From DQG towards DQG+T1+T2, one inequality at a time: hydroxydiacetylene (C₄H₂O), (8e, 8o)

The model geometry is planar Cs, with these bond lengths in Å: C1–C2 1.20; C2–C3 1.36; C3–C4 1.21; C4–O 1.29; C1–H1 1.05; O–H2 1.06. Angles: C2–C1–H1 180°, C1–C2–C3 180°, C2–C3–C4 180°, C3–C4–O 180°, H2–O–C4 110°. H is the Coulomb Hamiltonian of 8 electrons in the 8 natural orbitals of a ¹A′ CASSCF/cc-pVDZ solution, with 13 inner orbitals (12 a′, 1 a″) kept full. This finite model is defined by its integrals in double precision, and its lower bounds say nothing about the continuum.

Orbitals (Cs labels; main atomic weights):
1 (a″): π(C–C); C3 2p 39%, C2 2p 29%, C4 2p 18%
2 (a′): in-plane π(C–C); C3 2p 36%, C2 2p 30%, C4 2p 19%
3 (a″): π(C1–C2, C3–C4); C1 2p 38%, C4 2p 23%, C2 2p 21%
4 (a′): in-plane π(C1–C2, C3–C4); C1 2p 35%, C4 2p 27%, C2 2p 21%
5 (a′): in-plane π*(C1–C2, C3–C4); C1 2p 34%, C4 2p 29%, C2 2p 19%
6 (a″): π*(C1–C2, C3–C4); C1 2p 35%, C4 2p 29%, C2 2p 22%
7 (a′): in-plane π*(C–C); C3 2p 33%, C2 2p 30%, C4 2p 19%
8 (a″): π*(C–C); C3 2p 33%, C2 2p 28%, C4 2p 23%

The determinant Φ with occupations |22220000⟩ lies at −227.3503 hartree. E is H's lowest singlet eigenvalue, in millihartree (mEh) from there, and −E will be called the correlation energy. Starting from the DQG lower bound, how much does each short violated inequality of type T1 or T2 buy?

Energy bounds are rounded outwards (lower ones down, upper ones up). The gaps and percentages that follow come from the printed numbers.

⟨H⟩ is linear in the one- and two-electron density matrices (the moments), so its minimum under conditions that every state obeys is a lower bound, here certified in interval arithmetic. The minimizing moments are called the optimum. With annihilators a, occupations n = a†a and their total N, ⟨B†B⟩ ≥ 0 for any linear combination B of monomials aa (D), a†a† (Q) or a†a (G). For aaa (T1) or a†aa (T2), the three-electron terms cancel in ⟨B†B + BB†⟩ ≥ 0. The moments are spin-invariant, and obey the sum rules ⟨X(N − 8)⟩ = ⟨XS_z⟩ = 0 for X = 1 or a†a.

Full CI (900 ¹A′ functions) gives a state Ψ with the leading weights |22220000⟩ 0.887, |22111100⟩ 0.015, |21211010⟩ 0.013, |12120101⟩ 0.012, |22202000⟩ 0.011, |22020200⟩ 0.011 and occupations 1.954, 1.952, 1.929, 1.927, 0.080, 0.077, 0.041, 0.041. Ψ proves E ≤ −136.743 and is numerically exact, so a lower bound's gap to that is its own slack. DQG gives E ≥ −149.75, a gap of 9.5% of the correlation energy, and DQG+T1+T2 gives E ≥ −138.321 (1.2%, in 4.6 s). Each step below finds a few monomials that expose a violation in the last optimum, imposes the condition on all their combinations (a small block of its matrix), and minimizes again. Progress is given as a share of the way from DQG to DQG+T1+T2. Moments are uncertified, and those of the DQG optimum include the occupations 1.947, 1.945, 1.914, 1.913, 0.095, 0.091, 0.047, 0.047.

Step 1. The optimum violates T1 on orbitals 2 [in-plane π(C–C)], 5 [in-plane π*(C1–C2, C3–C4)] and 7 [in-plane π*(C–C)]. For B = a₇↑a₅↑a₂↑ (braces are anticommutators), {B†, B} = n₂↑n₅↑n₇↑ + (1−n₂↑)(1−n₅↑)(1−n₇↑) = 1 − n₂↑ − n₅↑ − n₇↑ + n₂↑n₅↑ + n₂↑n₇↑ + n₅↑n₇↑ has the mean 0.0008 in Ψ, but −0.0017 in that optimum. Then E ≥ −149.72, up by 0.03, and 0.3% of the way.

Step 2. The optimum violates T1 on orbitals 1 [π(C–C)], 2 [in-plane π(C–C)], 5 [in-plane π*(C1–C2, C3–C4)], 6 [π*(C1–C2, C3–C4)], 7 [in-plane π*(C–C)] and 8 [π*(C–C)]. Take B₁ = a₈↑a₆↑a₂↓, B₂ = a₈↑a₅↓a₁↑ and B₃ = a₇↓a₆↑a₁↑.
rounded mean of | Ψ | after step 1
{B₁†, B₁} = n₂↓n₆↑n₈↑ + (1−n₂↓)(1−n₆↑)(1−n₈↑) = 1 − n₂↓ − n₆↑ − n₈↑ + n₂↓n₆↑ + n₂↓n₈↑ + n₆↑n₈↑ | 0.0172 | 0.0191
{B₂†, B₂} = n₁↑n₅↓n₈↑ + (1−n₁↑)(1−n₅↓)(1−n₈↑) | 0.0147 | 0.0077
{B₃†, B₃} = n₁↑n₆↑n₇↓ + (1−n₁↑)(1−n₆↑)(1−n₇↓) | 0.0084 | 0.0012
{B₁†, B₂} = [n₈↑ + (1−n₈↑)]a†₂↓a†₆↑a₅↓a₁↑ = a†₂↓a†₆↑a₅↓a₁↑ | 0.0095 | 0.0095
{B₁†, B₃} = [n₆↑ + (1−n₆↑)]a†₂↓a†₈↑a₇↓a₁↑ = a†₂↓a†₈↑a₇↓a₁↑ | 0.0026 | 0.0064
{B₂†, B₃} = [n₁↑ + (1−n₁↑)]a†₅↓a†₈↑a₇↓a₆↑ = a†₅↓a†₈↑a₇↓a₆↑ | −0.0030 | −0.0014
For B = B₁ − B₂ − B₃, the last column gives ⟨B†B + BB†⟩ = 0.0191 + 0.0077 + 0.0012 − 2×0.0095 − 2×0.0064 − 2×0.0014 = −0.0066, against 0.0101 in Ψ. Then E ≥ −149.63, up by 0.09, and 1.0% of the way.

Step 3. The optimum violates T2 on orbitals 2 [in-plane π(C–C)], 4 [in-plane π(C1–C2, C3–C4)], 5 [in-plane π*(C1–C2, C3–C4)], 7 [in-plane π*(C–C)] and 8 [π*(C–C)]. Take B₁ = a†₈↓a₅↑a₂↑ and B₂ = a†₈↓a₇↑a₄↑.
rounded mean of | Ψ | after step 2
{B₁†, B₁} = n₂↑n₅↑(1−n₈↓) + (1−n₂↑)(1−n₅↑)n₈↓ = n₈↓ + n₂↑n₅↑ − n₂↑n₈↓ − n₅↑n₈↓ | 0.0239 | 0.0316
{B₂†, B₂} = n₄↑n₇↑(1−n₈↓) + (1−n₄↑)(1−n₇↑)n₈↓ | 0.0081 | 0.0018
{B₁†, B₂} = [(1−n₈↓) + n₈↓]a†₂↑a†₅↑a₇↑a₄↑ = a†₂↑a†₅↑a₇↑a₄↑ | −0.0116 | −0.0105
In the last column the cross term's size exceeds the Cauchy–Schwarz limit √(0.0316×0.0018) = 0.0075. For B = B₁ + 3B₂, ⟨B†B + BB†⟩ = 0.0316 + 9×0.0018 − 6×0.0105 = −0.0152, against 0.0272 in Ψ. Then E ≥ −149.62, up by 0.01, and 1.1% of the way.

Step 4. The optimum violates T1 on orbitals 1 [π(C–C)], 2 [in-plane π(C–C)], 4 [in-plane π(C1–C2, C3–C4)], 5 [in-plane π*(C1–C2, C3–C4)], 7 [in-plane π*(C–C)] and 8 [π*(C–C)]. Take B₁ = a₅↑a₂↑a₁↓, B₂ = a₈↓a₄↑a₂↑ and B₃ = a₇↑a₄↑a₁↓.
rounded mean of | Ψ | after step 3
{B₁†, B₁} = n₁↓n₂↑n₅↑ + (1−n₁↓)(1−n₂↑)(1−n₅↑) = 1 − n₁↓ − n₂↑ − n₅↑ + n₁↓n₂↑ + n₁↓n₅↑ + n₂↑n₅↑ | 0.0242 | 0.0301
{B₂†, B₂} = n₂↑n₄↑n₈↓ + (1−n₂↑)(1−n₄↑)(1−n₈↓) | 0.0146 | 0.0129
{B₃†, B₃} = n₁↓n₄↑n₇↑ + (1−n₁↓)(1−n₄↑)(1−n₇↑) | 0.0084 | 0.0034
{B₁†, B₂} = −[n₂↑ + (1−n₂↑)]a†₁↓a†₅↑a₈↓a₄↑ = −a†₁↓a†₅↑a₈↓a₄↑ | −0.0035 | 0.0000
{B₁†, B₃} = [n₁↓ + (1−n₁↓)]a†₂↑a†₅↑a₇↑a₄↑ = a†₂↑a†₅↑a₇↑a₄↑ | −0.0116 | −0.0106
{B₂†, B₃} = [n₄↑ + (1−n₄↑)]a†₂↑a†₈↓a₇↑a₁↓ = a†₂↑a†₈↓a₇↑a₁↓ | 0.0026 | 0.0061
For B = B₁ − B₂ + 2B₃, the last column gives ⟨B†B + BB†⟩ = 0.0301 + 0.0129 + 4×0.0034 − 2×0.0000 − 4×0.0106 − 4×0.0061 = −0.0102, against 0.0226 in Ψ. Then E ≥ −149.58, up by 0.04, and 1.5% of the way.

Step 5. The optimum violates T2 on orbitals 1 [π(C–C)], 3 [π(C1–C2, C3–C4)], 4 [in-plane π(C1–C2, C3–C4)], 5 [in-plane π*(C1–C2, C3–C4)], 6 [π*(C1–C2, C3–C4)], 7 [in-plane π*(C–C)] and 8 [π*(C–C)]. Take B₁ = a†₄↓a₃↑a₁↑, B₂ = a†₅↓a₆↑a₁↑ and B₃ = a†₇↓a₈↑a₁↑.
rounded mean of | Ψ | after step 4
{B₁†, B₁} = n₁↑n₃↑(1−n₄↓) + (1−n₁↑)(1−n₃↑)n₄↓ = n₄↓ + n₁↑n₃↑ − n₁↑n₄↓ − n₃↑n₄↓ | 0.0253 | 0.0236
{B₂†, B₂} = n₁↑(1−n₅↓)n₆↑ + (1−n₁↑)n₅↓(1−n₆↑) | 0.0183 | 0.0147
{B₃†, B₃} = n₁↑(1−n₇↓)n₈↑ + (1−n₁↑)n₇↓(1−n₈↑) | 0.0126 | 0.0056
{B₁†, B₂} = [n₁↑ + (1−n₁↑)]a†₃↑a†₅↓a₆↑a₄↓ = a†₃↑a†₅↓a₆↑a₄↓ | −0.0102 | −0.0162
{B₁†, B₃} = [n₁↑ + (1−n₁↑)]a†₃↑a†₇↓a₈↑a₄↓ = a†₃↑a†₇↓a₈↑a₄↓ | −0.0080 | −0.0083
{B₂†, B₃} = [n₁↑ + (1−n₁↑)]a†₆↑a†₇↓a₈↑a₅↓ = a†₆↑a†₇↓a₈↑a₅↓ | −0.0030 | −0.0003
For B = B₁ + B₂ + B₃, the last column gives ⟨B†B + BB†⟩ = 0.0236 + 0.0147 + 0.0056 − 2×0.0162 − 2×0.0083 − 2×0.0003 = −0.0057, against 0.0138 in Ψ. Then E ≥ −149.55, up by 0.03, and 1.7% of the way.

Step 6. The optimum violates T1 on orbitals 1 [π(C–C)], 6 [π*(C1–C2, C3–C4)] and 8 [π*(C–C)]. For B = a₈↑a₆↑a₁↑, {B†, B} = n₁↑n₆↑n₈↑ + (1−n₁↑)(1−n₆↑)(1−n₈↑) = 1 − n₁↑ − n₆↑ − n₈↑ + n₁↑n₆↑ + n₁↑n₈↑ + n₆↑n₈↑ has the mean 0.0008 in Ψ, but −0.0012 in that optimum. Then E ≥ −149.53, up by 0.02, and 1.9% of the way.

Step 7. The optimum violates T1 on orbitals 1 [π(C–C)], 2 [in-plane π(C–C)], 3 [π(C1–C2, C3–C4)], 6 [π*(C1–C2, C3–C4)], 7 [in-plane π*(C–C)] and 8 [π*(C–C)]. Take B₁ = a₆↑a₂↓a₁↑, B₂ = a₇↓a₃↑a₁↑ and B₃ = a₈↑a₃↑a₂↓.
rounded mean of | Ψ | after step 6
{B₁†, B₁} = n₁↑n₂↓n₆↑ + (1−n₁↑)(1−n₂↓)(1−n₆↑) = 1 − n₁↑ − n₂↓ − n₆↑ + n₁↑n₂↓ + n₁↑n₆↑ + n₂↓n₆↑ | 0.0237 | 0.0295
{B₂†, B₂} = n₁↑n₃↑n₇↓ + (1−n₁↑)(1−n₃↑)(1−n₇↓) | 0.0150 | 0.0154
{B₃†, B₃} = n₂↓n₃↑n₈↑ + (1−n₂↓)(1−n₃↑)(1−n₈↑) | 0.0083 | 0.0027
{B₁†, B₂} = [n₁↑ + (1−n₁↑)]a†₂↓a†₆↑a₇↓a₃↑ = a†₂↓a†₆↑a₇↓a₃↑ | −0.0036 | 0.0001
{B₁†, B₃} = −[n₂↓ + (1−n₂↓)]a†₁↑a†₆↑a₈↑a₃↑ = −a†₁↑a†₆↑a₈↑a₃↑ | −0.0109 | −0.0099
{B₂†, B₃} = [n₃↑ + (1−n₃↑)]a†₁↑a†₇↓a₈↑a₂↓ = a†₁↑a†₇↓a₈↑a₂↓ | 0.0026 | 0.0058
For B = B₁ − B₂ + 3B₃, the last column gives ⟨B†B + BB†⟩ = 0.0295 + 0.0154 + 9×0.0027 − 2×0.0001 − 6×0.0099 − 6×0.0058 = −0.0252, against 0.0396 in Ψ. Then E ≥ −149.51, up by 0.02, and 2.1% of the way.

Step 8. The optimum violates T1 on orbitals 1 [π(C–C)], 2 [in-plane π(C–C)], 5 [in-plane π*(C1–C2, C3–C4)], 6 [π*(C1–C2, C3–C4)], 7 [in-plane π*(C–C)] and 8 [π*(C–C)]. Take B₁ = a₈↑a₆↑a₂↑, B₂ = a₈↑a₅↑a₁↑ and B₃ = a₇↑a₆↑a₁↑.
rounded mean of | Ψ | after step 7
{B₁†, B₁} = n₂↑n₆↑n₈↑ + (1−n₂↑)(1−n₆↑)(1−n₈↑) = 1 − n₂↑ − n₆↑ − n₈↑ + n₂↑n₆↑ + n₂↑n₈↑ + n₆↑n₈↑ | 0.0195 | 0.0227
{B₂†, B₂} = n₁↑n₅↑n₈↑ + (1−n₁↑)(1−n₅↑)(1−n₈↑) | 0.0140 | 0.0097
{B₃†, B₃} = n₁↑n₆↑n₇↑ + (1−n₁↑)(1−n₆↑)(1−n₇↑) | 0.0079 | 0.0073
{B₁†, B₂} = [n₈↑ + (1−n₈↑)]a†₂↑a†₆↑a₅↑a₁↑ = a†₂↑a†₆↑a₅↑a₁↑ | 0.0120 | 0.0145
{B₁†, B₃} = [n₆↑ + (1−n₆↑)]a†₂↑a†₈↑a₇↑a₁↑ = a†₂↑a†₈↑a₇↑a₁↑ | 0.0055 | 0.0093
{B₂†, B₃} = [n₁↑ + (1−n₁↑)]a†₅↑a†₈↑a₇↑a₆↑ = a†₅↑a†₈↑a₇↑a₆↑ | −0.0013 | 0.0017
For B = B₁ − B₂ − B₃, the last column gives ⟨B†B + BB†⟩ = 0.0227 + 0.0097 + 0.0073 − 2×0.0145 − 2×0.0093 + 2×0.0017 = −0.0045, against 0.0038 in Ψ. Then E ≥ −149.46, up by 0.05, and 2.5% of the way.

Some later steps, taken in the same way:
step | type | the block's lowest eigenvalue | E ≥ | of the way | gap over −E
10 | T2 | −0.0014 | −149.43 | 2.8% | 9.3%
15 | T1 | −0.00064 | −149.30 | 3.9% | 9.2%
20 | T1 | −0.0013 | −149.18 | 5.0% | 9.1%
30 | T1 | −0.00063 | −148.94 | 7.1% | 8.9%
40 | T1 | −0.00036 | −148.84 | 8.0% | 8.8%

At step 10, withdrawing the block of step 1, 2, 3, 4, 5, 6, 7 or 8 would cost 0.12, 0.02, under 0.01, 0.04, 0.07, 0.03, 0.01 or 0.07 mEh. After step 40, the whole matrices still have an eigenvalue of −0.0090 in T1 and −0.013 in T2.